Two-electron density-matrix bounds for nitrophosphaethyne (CNO₂P) with N–O at 1.5 Å, (12e, 11o)

The model geometry is planar C2v, with these bond lengths in Å: C–P 1.56; C–N 1.37; each N–O 1.22. Angles: P–C–N 180°, O1–N–C 117°. From there N–O1 and N–O2 are set to 1.5 Å, the pieces moving rigidly. H is the Coulomb Hamiltonian of 12 electrons in the 11 natural orbitals of a ¹A₁ CASSCF/6-31G solution, with 16 inner orbitals (11 a₁, 1 b₁, 4 b₂) kept full. This finite model is defined by its integrals in double precision, and its lower bounds say nothing about the continuum.

Orbitals (C2v labels; main atomic weights):
1 (b₁): π(C–N, N–O); N 2p 59%, O 2p 26%
2 (a₁): σ(N–O); O 2p 41%, N 2p 29%
3 (b₂): σ(N–O); N 2p 29%, O 2p 27%, C 2p 27%
4 (b₁): π(C–P); P 3p 48%, C 2p 36%
5 (b₂): mixed; P 3p 32%, O 2p 29%, C 2p 25%
6 (a₂): nonbonding π; O 2p 100%
7 (b₁): π*(N–O); O 2p 61%, N 2p 29%
8 (b₂): in-plane π*(C–P); P 3p 48%, C 2p 38%
9 (a₁): σ*(N–O); O 2p 59%, N 2s 21%
10 (b₁): π*(C–P, C–N); C 2p 49%, P 3p 42%
11 (b₂): σ*(N–O); N 2p 45%, O 2p 35%

The determinant Φ with occupations |22222200000⟩ lies at −582.2362 hartree. E is H's lowest singlet eigenvalue, in millihartree (mEh) from there, and −E will be called the correlation energy. How closely does each positivity condition bound E, and what does it forbid?

Energy bounds are rounded outwards (lower ones down, upper ones up). The gaps and percentages that follow come from the printed numbers, and are rounded down where marked ≥.

⟨H⟩ is linear in the one- and two-electron density matrices (the moments), so its minimum under conditions that every state obeys is a lower bound, here certified in interval arithmetic. The minimizing moments are called the optimum. With annihilators a, occupations n = a†a and their total N, ⟨B†B⟩ ≥ 0 for any linear combination B of monomials aa (D), a†a† (Q) or a†a (G). For aaa (T1) or a†aa (T2), the three-electron terms cancel in ⟨B†B + BB†⟩ ≥ 0. The moments are spin-invariant, and obey the sum rules ⟨X(N − 12)⟩ = ⟨XS_z⟩ = 0 for X = 1 or a†a. So the 12 electrons form 21 singlet and 45 triplet pairs, and the 10 holes 15 and 30. The 1,069 distinct moments fill blocks of these sizes.
operators | A₁ | A₂ | B₁ | B₂
D, Q, spin 0 | 24 | 18 | 12 | 12
D, Q, spin 1 | 13 | 18 | 12 | 12
G, spin 0 | 37 | 36 | 24 | 24
G, spin 1 | 37 | 36 | 24 | 24
T1, spin 1/2 | 100 | 100 | 120 | 120
T1, spin 3/2 | 40 | 45 | 40 | 40
T2, spin 1/2 | 302 | 301 | 364 | 364
T2, spin 3/2 | 140 | 145 | 160 | 160

H couples Φ by V = 206 mEh to a function with occupations |22222020000⟩ that lies Δ = 327 above it, so those two alone reach about Δ/2 − √(V² + Δ²/4) = −99. Full CI (15,472 ¹A₁ functions) gives a state Ψ with the leading weights |22222200000⟩ 0.702, |22222020000⟩ 0.097, |22202200020⟩ 0.012, |22221110100⟩ 0.011, |22211201010⟩ 0.0097, |22220202000⟩ 0.0086 and occupations 1.947, 1.940, 1.915, 1.902, 1.890, 1.724, 0.337, 0.104, 0.095, 0.088, 0.058. Ψ proves E ≤ −339.30 and is numerically exact, so a lower bound's gap to that is its own slack. Among cheaper upper bounds, CISD (142 functions) gives −274, CISDT (898 functions) gives −288 and CISDTQ (3,472 functions) gives −331.6.

In the ladder, Pauli caps each spin orbital at one electron. An eigenvalue is the least value of a condition's mean square over B with coefficients of norm 1, and the last column has those below −10⁻⁵ of the next two conditions, at each optimum.
conditions | E ≥ | gap | gap over −E | seconds | eigenvalues
D | −8063 | 7723.7 | 2276% | 0.5 | Q −5.0, G −30
D+Pauli | −6917 | 6577.7 | 1939% | 0.5 | Q −1.0, G −9.4
DQ | −3216 | 2876.7 | 848% | 0.5 | G −3.7, T1 −0.50
DG | −421.7 | 82.4 | 24% | 1.6 | Q −0.16, T1 −0.15
DQG | −390.6 | 51.3 | 15% | 0.8 | T1 −0.032, T2 −0.045
DQG+T1 | −367.7 | 28.4 | 8.4% | 2.0 | T2 −0.020
DQG+T2 | −346.15 | 6.85 | 2.0% | 24 | T1 −0.00024
DQG+T1+T2 | −346.14 | 6.84 | 2.0% | 39 | –

D alone lets orbital 2 [σ(N–O)] hold 4.35 electrons, and Pauli closes 15% of the D gap.

The D+Pauli optimum violates Q, for example on orbital 2 [σ(N–O)]. For B = a†₂↑a†₂↓, B†B = (1−n₂↑)(1−n₂↓) = 1 − n₂↑ − n₂↓ + n₂↑n₂↓ has the mean 0.010 in Ψ, but −0.996 in that optimum. In all, Q closes 56% of the D+Pauli gap. Imposing this inequality alone gives E ≥ −6898, or 0.5% of the gain from Q.

The DQ optimum violates G, for example on orbitals 3 [σ(N–O)], 4 [π(C–P)], 10 [π*(C–P, C–N)] and 11 [σ*(N–O)]. Take B₁ = a†₁₁↑a₁₀↓ and B₂ = a†₃↑a₄↓.
rounded mean of | Ψ | DQ
B₁†B₁ = n₁₀↓(1−n₁₁↑) = n₁₀↓ − n₁₀↓n₁₁↑ | 0.041 | −0.014
B₂†B₂ = (1−n₃↑)n₄↓ = n₄↓ − n₃↑n₄↓ | 0.035 | −0.104
B₁†B₂ = a†₁₀↓a₁₁↑a†₃↑a₄↓ = a†₃↑a†₁₀↓a₁₁↑a₄↓ | 0.001 | −0.843
The last column's −0.104 for B₂ is already impossible, and the cross term makes it worse. For B = B₁ + B₂, ⟨B†B⟩ = −0.014 − 0.104 − 2×0.843 = −1.804, against 0.078 in Ψ. In all, G closes 98% of the DQ gap. Imposing this 2×2 block alone gives E ≥ −3211, or 0.2% of the gain from G. All of G on these 4 orbitals gives E ≥ −3208, or 0.3% of that gain.

The DG optimum violates Q, for example on orbitals 6 [nonbonding π] and 7 [π*(N–O)]. Take B₁ = a†₇↑a†₇↓ and B₂ = a†₆↑a†₆↓.
rounded mean of | Ψ | DG
B₁†B₁ = (1−n₇↑)(1−n₇↓) = 1 − n₇↑ − n₇↓ + n₇↑n₇↓ | 0.799 | 0.712
B₂†B₂ = (1−n₆↑)(1−n₆↓) = 1 − n₆↑ − n₆↓ + n₆↑n₆↓ | 0.121 | 0.077
B₁†B₂ = a₇↓a₇↑a†₆↑a†₆↓ = a†₆↑a†₆↓a₇↓a₇↑ | −0.300 | −0.295
In the last column the cross term's size exceeds the Cauchy–Schwarz limit √(0.712×0.077) = 0.234. For B = B₁ + 2B₂, ⟨B†B⟩ = 0.712 + 4×0.077 − 4×0.295 = −0.160, against 0.083 in Ψ. In all, Q closes 38% of the DG gap. Imposing this 2×2 block alone gives E ≥ −421.0, or 2.3% of the gain from Q. All of Q on these 2 orbitals gives E ≥ −421.0, or 2.3% of that gain.

The DQG optimum violates T1, for example on orbitals 1 [π(C–N, N–O)], 4 [π(C–P)] and 10 [π*(C–P, C–N)]. For B = a₁₀↑a₄↑a₁↑ (braces are anticommutators), {B†, B} = n₁↑n₄↑n₁₀↑ + (1−n₁↑)(1−n₄↑)(1−n₁₀↑) = 1 − n₁↑ − n₄↑ − n₁₀↑ + n₁↑n₄↑ + n₁↑n₁₀↑ + n₄↑n₁₀↑ has the mean 0.003 in Ψ, but −0.006 in that optimum. In all, T1 closes 45% of the DQG gap. Imposing this inequality alone gains next to nothing. All of T1 on these 3 orbitals gains next to nothing.

The DQG optimum violates T2, for example on orbitals 1 [π(C–N, N–O)], 5 [mixed] and 7 [π*(N–O)]. Take B₁ = a†₅↓a₇↓a₁↑ and B₂ = a†₅↑a₇↑a₁↑.
rounded mean of | Ψ | DQG
{B₁†, B₁} = n₁↑(1−n₅↓)n₇↓ + (1−n₁↑)n₅↓(1−n₇↓) = n₅↓ − n₁↑n₅↓ + n₁↑n₇↓ − n₅↓n₇↓ | 0.027 | 0.012
{B₂†, B₂} = n₁↑(1−n₅↑)n₇↑ + (1−n₁↑)n₅↑(1−n₇↑) | 0.019 | 0.007
{B₁†, B₂} = −[n₁↑ + (1−n₁↑)]a†₅↑a†₇↓a₇↑a₅↓ = −a†₅↑a†₇↓a₇↑a₅↓ | −0.003 | −0.014
In the last column the cross term's size exceeds the Cauchy–Schwarz limit √(0.012×0.007) = 0.009. For B = B₁ + B₂, ⟨B†B + BB†⟩ = 0.012 + 0.007 − 2×0.014 = −0.009, against 0.040 in Ψ. In all, T2 closes 87% of the DQG gap. Imposing this 2×2 block alone gains next to nothing. All of T2 on these 3 orbitals gains next to nothing.

T2 closes 76% of the DQG+T1 gap. Its eigenvalue −0.020 at that optimum belongs to B = 0.31 n₈↑a₅↑ − 0.28 a†₁₀↑a₈↑a₄↑ + 0.26 a†₃↓a₅↓a₅↑ + 0.22 a†₈↑a₁₁↑a₅↑ + 0.21 n₈↓a₅↑ + …

The optima's moments, here and above, are uncertified. In this selection, n with no arrow counts both spins, and S is an orbital's spin.
rounded mean of | Ψ | DQG+T1+T2 | DQG+T1 | DQG | DQ
n₁ | 1.947 | 1.942 | 1.936 | 1.918 | 1.132
n₂ | 1.940 | 1.935 | 1.930 | 1.922 | 1.820
n₃ | 1.915 | 1.911 | 1.911 | 1.907 | 1.054
n₄ | 1.902 | 1.893 | 1.879 | 1.860 | 1.003
n₅ | 1.890 | 1.879 | 1.859 | 1.860 | 1.004
n₆ | 1.724 | 1.722 | 1.713 | 1.718 | 1.039
n₇ | 0.337 | 0.344 | 0.355 | 0.360 | 1.008
n₈ | 0.104 | 0.112 | 0.128 | 0.139 | 1.007
n₉ | 0.095 | 0.106 | 0.124 | 0.131 | 0.993
n₁₀ | 0.088 | 0.094 | 0.099 | 0.108 | 0.984
n₁₁ | 0.058 | 0.063 | 0.068 | 0.077 | 0.957
a†₇↑a†₇↓a₆↓a₆↑ | −0.300 | −0.292 | −0.304 | −0.301 | −0.553
a†₁₀↑a†₁₀↓a₄↓a₄↑ | −0.129 | −0.130 | −0.136 | −0.142 | 0.000
a†₈↑a†₈↓a₅↓a₅↑ | −0.104 | −0.108 | −0.115 | −0.127 | 0.008
S₄·S₁₀ | −0.016 | −0.016 | −0.019 | −0.015 | 0.001
S₃·S₅ | −0.016 | −0.017 | −0.010 | −0.014 | 0.015

So −346.14 ≤ E ≤ −339.30. CISD provably holds at least 274/390.6 ≥ 70.1% of the correlation energy by DQG, and 274/346.14 ≥ 79.1% by DQG+T1+T2.